Testing a local energy checked on a grid for a linear rotor in an axial field

(a) A linear rotor has H = L² + V with V = −6 cos²θ − 10 cos⁴θ, in units of its rotational constant. E₀ is its lowest energy. The ground state has no node, so work among functions of θ alone. Here ∇²ψ = ψ″ + ψ′ cot θ, with weight sin θ. With c = cos θ ∈ [−1, 1], V = −10c⁴ − 6c². Let C be the least value of Hξ/ξ at c = −1/2, 0 and 1/2, where ξ > 0 has −ξ′/ξ = −8c³ sin θ. Prove or refute the claim E₀ ≥ C.
(b) As in (a), with V = −10 cos²θ − 10 cos⁴θ (which becomes −10c⁴ − 10c²) and −ξ′/ξ = (c − 9c³) sin θ.
(c) As in (a), with V = −16 cos²θ − 10 cos⁴θ (which becomes −10c⁴ − 16c²) and −ξ′/ξ = (c − 11c³) sin θ.

Bounds are rounded outwards (lower ones down, upper ones up). Gaps and percentages come from the rounded numbers as printed.

(a) The local energy is −10c⁴ − 6c² + (24c² − 40c⁴) − (64c⁶ − 64c⁸) = 64c⁸ − 64c⁶ − 50c⁴ + 18c², with the values
  c = −1/2: 1/4 − 1 − 25/8 + 9/2 = 5/8
  c = 0: 0
  c = 1/2: 1/4 − 1 − 25/8 + 9/2 = 5/8
so C = 0. But as c → 1 it tends to 64 − 64 − 50 + 18 = −32, which is lower, so Barta's inequality with ξ does not give C.

Take ψ = 1 + 15c², so that ψ′ = −30c sin θ. Averaging over the normalized measure, ⟨cⁿ⁺²⟩/⟨cⁿ⟩ = (n + 1)/(n + 3) and odd moments vanish, so ⟨c²⟩ = 1/3, ⟨c⁴⟩ = 1/5, ⟨c⁶⟩ = 1/7 and ⟨c⁸⟩ = 1/9. Then
  norm = ⟨225c⁴ + 30c² + 1⟩ = 45 + 10 + 1 = 56
  kinetic = ⟨−900c⁴ + 900c²⟩ = −180 + 300 = 120
  potential = ⟨−2250c⁸ − 1650c⁶ − 190c⁴ − 6c²⟩ = −250 − 1650/7 − 38 − 2 = −3680/7
and E₀ ≤ (120 − 3680/7)/56 = −355/49 < −7.24. That is less than C, so the claim is false.

A valid lower bound. For real W(θ), integrating ‖ψ′ + Wψ‖² by parts gives H = A†A + U, with A = d/dθ + W and U = V + div W − W², where div W = W′ + W cot θ. As A†A ≥ 0, E₀ ≥ inf U, and a number lies under U if the difference can be written with no negative term. With W = (bc³ + ac) sin θ, U = b²c⁸ + (2ab − b²)c⁶ + (a² − 2ab + 5b − 10)c⁴ + (−a² + 3a − 3b − 6)c² − a, and inf U is largest near a = 4.94 and b = −0.892. For W = (79c/16 − 7c³/8) sin θ,
  div W = −35c⁴/8 + 279c²/16 − 79/16 and W² = −49c⁸/64 + 301c⁶/32 − 8453c⁴/256 + 6241c²/256
  U = 49c⁸/64 − 301c⁶/32 + 4773c⁴/256 − 3313c²/256 − 79/16
  U + 397/50 = (c² − 3/5)²[(1 − c²)(2471/320 − 49c²/64) + 2557/6400] + (1 − c²)(2487/32000 − c²/16) + 43/40000 ≥ 0
so E₀ ≥ −397/50 = −7.94.

So −7.94 ≤ E₀ ≤ −7.24, a gap of 8.5% of the zero-point energy (8.25). Numerically (uncertified) E₀ ≈ −7.753. On the same scale the lower bound misses it by 2.3%, and the upper by 6.2%. C = 0 lies above the numerical E₀ by 94% of that scale.

(b) The local energy is −10c⁴ − 10c² + (−45c⁴ + 30c² − 1) − (−81c⁸ + 99c⁶ − 19c⁴ + c²) = 81c⁸ − 99c⁶ − 36c⁴ + 19c² − 1, with the values
  c = −1/2: 81/256 − 99/64 − 9/4 + 19/4 − 1 = 69/256
  c = 0: −1
  c = 1/2: 81/256 − 99/64 − 9/4 + 19/4 − 1 = 69/256
so C = −1. But as c → 1 it tends to 81 − 99 − 36 + 19 − 1 = −36, which is lower, so Barta's inequality with ξ does not give C.

Take ψ = 1 + 57c², so that ψ′ = −114c sin θ. Averaging over the normalized measure, ⟨cⁿ⁺²⟩/⟨cⁿ⟩ = (n + 1)/(n + 3) and odd moments vanish, so ⟨c²⟩ = 1/3, ⟨c⁴⟩ = 1/5, ⟨c⁶⟩ = 1/7 and ⟨c⁸⟩ = 1/9. Then
  norm = ⟨3249c⁴ + 114c² + 1⟩ = 3249/5 + 38 + 1 = 3444/5
  kinetic = ⟨−12996c⁴ + 12996c²⟩ = −12996/5 + 4332 = 8664/5
  potential = ⟨−32490c⁸ − 33630c⁶ − 1150c⁴ − 10c²⟩ = −3610 − 33630/7 − 230 − 10/3 = −181600/21
and E₀ ≤ (8664/5 − 181600/21)/(3444/5) < −10.03. That is less than C, so the claim is false.

A valid lower bound. With W = (bc³ + ac) sin θ, U = b²c⁸ + (2ab − b²)c⁶ + (a² − 2ab + 5b − 10)c⁴ + (−a² + 3a − 3b − 10)c² − a, and inf U is largest near a = 5.76 and b = −1.26. For W = (23c/4 − 5c³/4) sin θ,
  div W = −25c⁴/4 + 21c² − 23/4 and W² = −25c⁸/16 + 255c⁶/16 − 759c⁴/16 + 529c²/16
  U = 25c⁸/16 − 255c⁶/16 + 499c⁴/16 − 353c²/16 − 23/4
  U + 551/50 = (c² − 13/20)²[(1 − c²)(395/32 − 25c²/16) + 27/256] + (209/20480 − c²/320) ≥ 0
so E₀ ≥ −551/50 = −11.02.

So −11.02 ≤ E₀ ≤ −10.03, a gap of 11% of the zero-point energy (9.17). Numerically (uncertified) E₀ ≈ −10.828. On the same scale the lower bound misses it by 2.1%, and the upper by 8.7%. C = −1 lies above the numerical E₀ by 107% of that scale.

(c) The local energy is −10c⁴ − 16c² + (−55c⁴ + 36c² − 1) − (−121c⁸ + 143c⁶ − 23c⁴ + c²) = 121c⁸ − 143c⁶ − 42c⁴ + 19c² − 1, with the values
  c = −1/2: 121/256 − 143/64 − 21/8 + 19/4 − 1 = −163/256
  c = 0: −1
  c = 1/2: 121/256 − 143/64 − 21/8 + 19/4 − 1 = −163/256
so C = −1. But as c → 1 it tends to 121 − 143 − 42 + 19 − 1 = −46, which is lower, so Barta's inequality with ξ does not give C.

Take ψ = 1 − c² + 26c⁴, so that ψ′ = (2c − 104c³) sin θ. Averaging over the normalized measure, ⟨cⁿ⁺²⟩/⟨cⁿ⟩ = (n + 1)/(n + 3) and odd moments vanish, so ⟨c²⟩ = 1/3, ⟨c⁴⟩ = 1/5, ⟨c⁶⟩ = 1/7, ⟨c⁸⟩ = 1/9, ⟨c¹⁰⟩ = 1/11 and ⟨c¹²⟩ = 1/13. Then
  norm = ⟨676c⁸ − 52c⁶ + 53c⁴ − 2c² + 1⟩ = 676/9 − 52/7 + 53/5 − 2/3 + 1 = 24764/315
  kinetic = ⟨−10816c⁸ + 11232c⁶ − 420c⁴ + 4c²⟩ = −10816/9 + 11232/7 − 84 + 4/3 = 20168/63
  potential = ⟨−6760c¹² − 10296c¹⁰ + 302c⁸ − 828c⁶ + 22c⁴ − 16c²⟩ = −520 − 936 + 302/9 − 828/7 + 22/5 − 16/3 = −485624/315
and E₀ ≤ (20168/63 − 485624/315)/(24764/315) = −96196/6191 < −15.538. That is less than C, so the claim is false.

A valid lower bound. With W = (bc³ + ac) sin θ, U = b²c⁸ + (2ab − b²)c⁶ + (a² − 2ab + 5b − 10)c⁴ + (−a² + 3a − 3b − 16)c² − a, and inf U is largest near a = 6.80 and b = −1.70. For W = (41c/6 − 7c³/4) sin θ,
  div W = −35c⁴/4 + 103c²/4 − 41/6 and W² = −49c⁸/16 + 1295c⁶/48 − 1271c⁴/18 + 1681c²/36
  U = 49c⁸/16 − 1295c⁶/48 + 1867c⁴/36 − 665c²/18 − 41/6
  U + 95/6 = (1 − c²)[(c² − 2/3)²(119/6 − 49c²/16) + (5/27 − 5c²/36)] ≥ 0
so E₀ ≥ −95/6 > −15.834.

So −15.834 ≤ E₀ ≤ −15.538, a gap of 2.8% of the zero-point energy (10.4). Numerically (uncertified) E₀ ≈ −15.6267. On the same scale the lower bound misses it by 2.0%, and the upper by 0.85%. C = −1 lies above the numerical E₀ by 141% of that scale.